Keeping one direction of a positive remainder for an octic potential in two dimensions

A particle in two dimensions has H = −∇² + V with V = 4r⁸ (ħ²/2m = 1). E₀ is its lowest energy with angular momentum ℓ = 1. Compare V with a solvable potential, then improve that bound by the Cauchy–Schwarz inequality.

Bounds are rounded outwards (lower ones down, upper ones up). Percentages come from the rounded numbers as printed.

Writing ψ = re^(iθ)f(r) makes f a radial function in 4 dimensions, with ∇²f = f″ + 3f′/r and weight r³.

With the harmonic potential V₀ = 16r², H₀ has levels eₙ = 4(4n + 4). It has φ = e^(−2r²) at energy e₀ = 16 and a gap Δ = 16 above it. The remainder P = V − V₀ + 12 is nonnegative,
  V − V₀ + 12 = 4r⁸ − 16r² + 12 = (r² − 1)²(4r⁴ + 8r² + 12) ≥ 0
and dropping it gives E₀ ≥ 16 − 12 = 4.

Keep instead P ≥ |Pφ⟩⟨Pφ|/⟨P⟩ and H₀ ≥ e₀ + Δ(1 − |φ⟩⟨φ|). Their sum exceeds e₀ by at least the lower eigenvalue δ of a 2 × 2 matrix on the span of φ and Pφ, with trace Δ + ⟨P²⟩/⟨P⟩ and determinant Δ⟨P⟩. Averaging over the normalized φ², ⟨rⁿ⁺²⟩/⟨rⁿ⟩ = (n + 4)/8, so ⟨r²⟩ = 1/2, ⟨r⁴⟩ = 3/8, ⟨r⁸⟩ = 15/32, ⟨r¹⁰⟩ = 45/64 and ⟨r¹⁶⟩ = 2835/512. Then
  ⟨P⟩ = ⟨4r⁸ − 16r² + 12⟩ = 15/8 − 8 + 12 = 47/8
  ⟨P²⟩ = ⟨16r¹⁶ − 128r¹⁰ + 96r⁸ + 256r⁴ − 384r² + 144⟩ = 2835/32 − 90 + 45 + 96 − 192 + 144 = 2931/32
  trace = 16 + (2931/32)/(47/8) = 5939/188 and determinant = 94
so E₀ ≥ 4 + δ = 4 + 5939/376 − √((5939/376)² − 94) > 7.32. From above, φ itself gives E₀ ≤ 4 + 47/8 = 79/8 < 9.88.

Take f = (1 + 4r²)φ with φ = e^(−3r²), so that f′/φ = 2r − 24r³. Averaging over the normalized φ², ⟨rⁿ⁺²⟩/⟨rⁿ⟩ = (n + 4)/12, so ⟨r²⟩ = 1/3, ⟨r⁴⟩ = 1/6, ⟨r⁶⟩ = 1/9, ⟨r⁸⟩ = 5/54, ⟨r¹⁰⟩ = 5/54 and ⟨r¹²⟩ = 35/324. Then
  norm = ⟨16r⁴ + 8r² + 1⟩ = 8/3 + 8/3 + 1 = 19/3
  kinetic = ⟨576r⁶ − 96r⁴ + 4r²⟩ = 64 − 16 + 4/3 = 148/3
  potential = ⟨64r¹² + 32r¹⁰ + 4r⁸⟩ = 560/81 + 80/27 + 10/27 = 830/81
and E₀ ≤ (148/3 + 830/81)/(19/3) = 254/27 < 9.41.

So 7.32 ≤ E₀ ≤ 9.41, a gap of 23% of the height above the bottom of the well. Numerically (uncertified) E₀ ≈ 9.202. On the same scale the lower bounds 4.00 and 7.32 miss it by 57% and 20%, and the upper bounds 9.88 and 9.41 by 7.4% and 2.3%. The projection recovers 64% of what dropping P lost.